Making a bootstrap see the offset charge of a circuit of four Josephson junctions on three islands

Superconducting islands 1, 2 and 3 and the ground, 0, are joined by the junctions 1–2 (area 0.5), 1–3, 2–0 and 2–3. A junction of the default area, 1, has capacitance C and Josephson energy 0.25, in units of e²/2C. A further capacitance 2C joins each of 1–0, 2–0 and 3–0. H = 4(n − g)ᵀc⁻¹(n − g) + V, where c is the capacitance matrix in units of C, nⱼ = −i ∂/∂φⱼ counts Cooper pairs, with no cut-off, the offset charges are g = (0.5, 0, 0.5), and
  V = −0.25 cos φ₂ − 0.25 cos(φ₁ − φ₃) − 0.125 cos(φ₁ − φ₂) − 0.25 cos(φ₂ − φ₃).
Bound the ground energy E₀.

Bounds, including those on the charging energy, ε and the shift, are rounded outwards (lower ones down, upper ones up). Gaps and percentages come from the printed numbers.

Here c = [3.5, −0.5, −1; −0.5, 4.5, −1; −1, −1, 4], so the charging energy at g = 0 is (68n₁² + 24n₁n₂ + 40n₁n₃ + 52n₂² + 32n₂n₃ + 62n₃²)/53. With the offsets it is (136n₁² + 48n₁n₂ + 80n₁n₃ + 104n₂² + 64n₂n₃ + 124n₃² − 176n₁ − 56n₂ − 164n₃ + 85)/106. With uⱼ = exp(iφⱼ), n − g has the same commutators as n, so squares alone can't prove more than the ground energy at g = 0. But charges are integers, which makes each of these products P nonnegative:
  n₁(n₁ − 1), n₂(n₂ − 1), n₃(n₃ − 1), (n₁ + n₂)(n₁ + n₂ − 1), (n₁ + n₃ − 1)(n₁ + n₃ − 2), (n₂ + n₃)(n₂ + n₃ − 1), (n₁ − n₃)(n₁ − n₃ − 1), (n₁ − n₂)(n₁ − n₂ − 1), (n₂ − n₃)(n₂ − n₃ + 1), (n₁ + n₂ + n₃ − 1)(n₁ + n₂ + n₃ − 2)

Subtracting
  0.8n₁(n₁ − 1) + 0.5n₃(n₃ − 1)
leaves the charging energy (256n₁² + 240n₁n₂ + 400n₁n₃ + 520n₂² + 320n₂n₃ + 355n₃² − 456n₁ − 280n₂ − 555n₃ + 425)/530, which is at least 0.325 for all real n. Its offset can only raise the energy, so E₀ ≥ 0.325 + min ε, where ε is the local energy of any exp F under (256n₁² + 240n₁n₂ + 400n₁n₃ + 520n₂² + 320n₂n₃ + 355n₃²)/530 + V. Take
  F = 0.19 cos φ₂ + 0.44 cos(φ₁ − φ₃) + 0.1 cos(φ₁ − φ₂) + 0.18 cos(φ₂ − φ₃)
  ∂₁F = −0.44 sin(φ₁ − φ₃) − 0.1 sin(φ₁ − φ₂)
  ∂₂F = −0.19 sin φ₂ + 0.1 sin(φ₁ − φ₂) − 0.18 sin(φ₂ − φ₃)
  ∂₃F = 0.44 sin(φ₁ − φ₃) + 0.18 sin(φ₂ − φ₃)
  ε = (−207409 − 38000 cos φ₁ − 168500 cos φ₂ − 61560 cos φ₃ − 237900 cos(φ₁ − φ₃) − 108790 cos(φ₁ − φ₂) + 46930 cos 2φ₂ − 184120 cos(φ₂ − φ₃) − 16720 cos(φ₁ + φ₂ − φ₃) + 16720 cos(φ₁ − φ₂ − φ₃) + 38000 cos(φ₁ − 2φ₂) + 61560 cos(2φ₂ − φ₃) + 102124 cos(2φ₁ − 2φ₃) + 21120 cos(2φ₁ − φ₂ − φ₃) + 13400 cos(2φ₁ − 2φ₂) + 45540 cos(φ₁ + φ₂ − 2φ₃) + 39600 cos(φ₁ − 2φ₂ + φ₃) + 44955 cos(2φ₂ − 2φ₃))/2650000
A sum of squares proves ε ≥ −0.3, so E₀ ≥ 0.025. On the charge states (0, −1, 1), (0, 0, 1), (0, 1, 0), (1, −1, 1), (1, 0, 0), (1, 1, 0),
  H = [141/106, −0.125, 0, 0, 0, 0; −0.125, 45/106, −0.125, −0.0625, −0.125, 0; 0, −0.125, 133/106, 0, −0.0625, 0; 0, −0.0625, 0, 133/106, −0.125, 0; 0, −0.125, −0.0625, −0.125, 45/106, −0.125; 0, 0, 0, 0, −0.125, 141/106],
and the vector (0.12, 1, 0.19, 0.19, 1, 0.12) gives E₀ ≤ 0.251.

Level L imposes ⟨O†O⟩ ≥ 0 on products of up to L of V's exponentials, or up to L − 1 and one charge, and ⟨O†PO⟩ ≥ 0 on products of up to L − 1. The duals are checked exactly. The gap is the distance to the best upper bound, relative to the shift E₀(g) − E₀(0) ≈ 0.292.

L | free moments | lower bound without P | with P | gap | seconds
1 | 38 | −0.16 | 0.07 | 0.49 | 0.06
2 | 340 | −0.0793 | 0.2090 | 0.017 | 9

A trial state with all |nⱼ| ≤ 9 gives E₀ ≤ 0.2139. At g = 0, the last bound without P and a similar trial state put E₀(0) in [−0.0793, −0.0782], so the shift lies in [0.2872, 0.2932].

kept at level 2 (selected cases) | lower bound | part of the full gain
no P | −0.0793 | 0%
only ⟨P⟩ ≥ 0 | 0.1654 | 84.9%
only single islands' P | 0.2072 | 99.4%
only P = n₁(n₁ − 1) | 0.1426 | 77.0%
only P = n₂(n₂ − 1) | −0.0793 | 0%
only P = n₃(n₃ − 1) | 0.0961 | 60.8%
only P = (n₁ + n₂)(n₁ + n₂ − 1) | 0.0016 | 28.1%
only P = (n₁ + n₃ − 1)(n₁ + n₃ − 2) | −0.0793 | 0%
only P = (n₂ + n₃)(n₂ + n₃ − 1) | 0.0116 | 31.5%
only P = (n₁ + n₂ + n₃ − 1)(n₁ + n₂ + n₃ − 2) | −0.0793 | 0%
everything | 0.2090 | 100%

The last optimum without P has ⟨n⟩ = g, and its least ⟨P⟩ is ⟨n₁(n₁ − 1)⟩ = −0.23, which no integer charge allows.

As the first offset varies, with the products P shifted to follow it:

g₁ | E₀, from level 2 and a trial state
0 | [0.1474, 0.1558]
0.1 | [0.1463, 0.1525]
0.2 | [0.1504, 0.1555]
0.3 | [0.1681, 0.1728]
0.4 | [0.1943, 0.1991]